The best shape of cluster for the Kondo–Heisenberg model on the breathing kagome lattice at n = 1

Spin-½ electrons move on an infinite two-dimensional lattice with sites A, B and C in each cell. Each site i also has a localized spin ½, labelled i′. Each cell's bonds, with the far end's cell offset in brackets, are of two types:
  α (up triangles): A–B, A–C, B–C, with t = 1, J′ = 0.5
  β (down triangles): B–A(1,0), C–A(0,1), B–C(1,−1), with t = 0.8, J′ = 0.32
Each site has four bonds.

  H = Σ_bonds [−t T_ij + J′ S_i′·S_j′] + Σ_sites J_K S_i·S_i′,

with T_ij = Σ_σ (c†_iσ c_jσ + h.c.), n_i = n_i↑ + n_i↓ and S_i the spin at i. Here J_K = 0.5. There is n = 1 electron per site, and e is the ground-state energy per site.

Which of these clusters of five sites gives the highest lower bound on e? Sites are named by position, so B10 is site B of cell (1,0).
  (a) B00 C00 A01 B01 A10
  (b) A00 B00 C00 A01 A10
  (c) A00 B00 C00 A01 B01
  (d) A01 B01 C01 C10 A11

Bounds are rounded outwards (lower ones down, upper ones up). Gaps come from the printed numbers.

Averaging a ground state over the lattice's symmetries keeps its energy and gives equivalent terms equal means. All sites are equivalent. So if a cluster operator h has the same total coefficient, for each type of term, as one cell of H − μ Σ n_i, then 3e − 3μ = ⟨h⟩, which is at least the lowest level λ of h over all sectors of particle number and Sᶻ. Each bound has its own best μ, and a cluster's means refer to a mixture of the lowest states of h with the right density. A cell has three α bonds and three β bonds, so with the sites numbered as listed, equal weights are:
cluster | bonds | shape | weight of a bond (α, β) | of a site
(a) | α 12 34, β 15 23 | path | 3/2, 3/2 | 3/5
(b) | α 12 13 23, β 25 34 | triangle, two dangling sites | 1, 3/2 | 3/5
(c) | α 12 13 23 45, β 34 | triangle, two dangling sites | 3/4, 3 | 3/5
(d) | α 12 13 23, β 24 25 45 | two triangles | 1, 1 | 3/5

Upper bounds come from trial states. Uncorrelated sites, filled at random so as to minimize just the on-site terms, have energy −0.375. A Fermi sea among frozen local spins (hardly any net spin) gives e ≤ −1.6660. Separate strips holding 5/6 of the bonds, in matrix-product states of bond dimension 50, give e ≤ −1.5702. A gap is the distance from a lower bound to −1.6660, relative to the energy −0.375 + 1.6660 = 1.2910 gained over the uncorrelated sites.

Each bound is at its best μ. N lists the particle numbers in one optimal mixture, with uncertified probabilities.
cluster | equal weights | optimized weights | gap | N | seconds
(a) | −2.9427 | −2.8344 | 91% | 5 | 3
(b) | −2.4985 | −2.4054 | 57% | 5 | 2
(c) | −2.7315 | −2.4065 | 57% | 4 (0.53), 5 (0.20), 6 (0.01), 7 (0.26) | 6
(d) | −2.1371 | −2.0184 | 27% | 4 (0.536), 5 (0.011), 6 (0.379), 7 (0.061), 8 (0.012), others (0.001) | 5

Cluster (d) is best either way. Here a cluster with more bonds always gives the better optimized bound. Reweighting helps (c) most, by 0.3250.

The weights of (a), at μ = 0, round to
  h = −2.12 T_12 − 0.88 T_34 − 0.88 T_15 − 1.52 T_23 + 0.56 S_1·S_1′ + 0.53 S_2·S_2′ + 0.44 S_3·S_3′ − 0.03 S_5·S_5′ + 1.18 S_1′·S_2′ + 0.32 S_3′·S_4′ + 0.4 S_1′·S_5′ + 0.56 S_2′·S_3′.
With 0, 1, 2, … electrons the lowest levels are about −1.21, −3.98, −6.74, −7.66, −8.503, −8.504, −8.503, −7.66, −6.74, −3.98, −1.21. The proved minimum gives e ≥ −8.5038/3 = −2.8346. A separate certificate, not shown, has less rounded coefficients, and its own minimum over all particle numbers gives −2.8344.

The weights of (b), at μ = −0.16, round to
  h = −1.61(T_12 + T_13)/2 − 1.39 T_23 − 2.4(T_25 + T_34)/2 − 0.01 S_1·S_1′ + 1.32(S_2·S_2′ + S_3·S_3′)/2 + 0.19(S_4·S_4′ + S_5·S_5′)/2 + 0.86(S_1′·S_2′ + S_1′·S_3′)/2 + 0.64 S_2′·S_3′ + 0.96(S_2′·S_5′ + S_3′·S_4′)/2 − 0.23 n_1 + 0.05(n_2 + n_3)/2 + 0.66(n_4 + n_5)/2.
The levels are about −0.89, −3.41, −5.84, −6.29, −6.733, −6.736, −6.739, −5.55, −4.34, −2.18, 0.07. The proved minimum gives e ≥ [−6.7393 − 0.16 × 3]/3 ≥ −2.4065. A separate certificate with less rounded coefficients gives −2.4054.

For (d), at μ = 0.03, h is the sum over rows of the coefficient times the average of the operators.
operators | equal share | mean at equal shares (uncertified) | optimized coefficient, rounded
T_ij on α bonds, total −3:
  T_12, T_23 | 2/3 | 1.02 | −2.89
  T_13 | 1/3 | 1.57 | −0.11
T_ij on β bonds, total −2.4:
  T_24, T_25 | 2/3 | 0.90 | −2.48
  T_45 | 1/3 | 0.67 | 0.08
S_i·S_i′, total 1.5:
  S_1·S_1′, S_3·S_3′ | 2/5 | −0.04 | 0
  S_2·S_2′ | 1/5 | −0.02 | 1.5
  S_4·S_4′, S_5·S_5′ | 2/5 | −0.30 | 0
S_i′·S_j′ on α bonds, total 1.5:
  S_1′·S_2′, S_2′·S_3′ | 2/3 | −0.002 | 1.16
  S_1′·S_3′ | 1/3 | −0.74 | 0.34
S_i′·S_j′ on β bonds, total 0.96:
  S_2′·S_4′, S_2′·S_5′ | 2/3 | −0.49 | 0.8
  S_4′·S_5′ | 1/3 | 0.23 | 0.16
n_i, total −0.09:
  n_1, n_3 | 2/5 | 0.79 | −0.23
  n_2 | 1/5 | 0.76 | −0.03
  n_4, n_5 | 2/5 | 1.33 | 0.17
The levels are about −0.62, −3.73, −6.147, −6.152, −6.157, −6.159, −6.158, −6.153, −6.148, −3.83, −0.80. The proved minimum gives e ≥ [−6.1590 + 0.03 × 3]/3 = −2.0230. A separate certificate with less rounded coefficients gives −2.0184. Equal weights let ⟨S_1′·S_2′⟩ exceed ⟨S_1′·S_3′⟩ by 0.74, and the optimum brings both to about −0.25.

The gap 0.3524 of (d) splits among the terms of H by the difference of their uncertified means:
term | coefficient per site | mean in the bound | in the best trial state | part of the gap
T_ij on α bonds | −1 | 0.9938 | 0.8990 | 0.0948
T_ij on β bonds | −0.8 | 0.9908 | 0.8212 | 0.1357
S_i·S_i′ | 0.5 | −0.0571 | −0.0154 | 0.0209
S_i′·S_j′ on α bonds | 0.5 | −0.2482 | −0.1250 | 0.0616
S_i′·S_j′ on β bonds | 0.32 | −0.2478 | −0.1250 | 0.0393
These approximate parts add up to 0.3523.

Two shapes can share H, each adding its own λ. Pairing (d) with (b) gains nothing at this precision. No other pair was tried.

Result: −2.0184 ≤ e ≤ −1.6660, a gap of 27%. The lower bound comes from the separate certificate for cluster (d).

With J_K and J′ tripled, the optimized bounds become (a) −3.6943, (b) −3.0667, (c) −3.0763 and (d) −2.5371, so the lead is unchanged.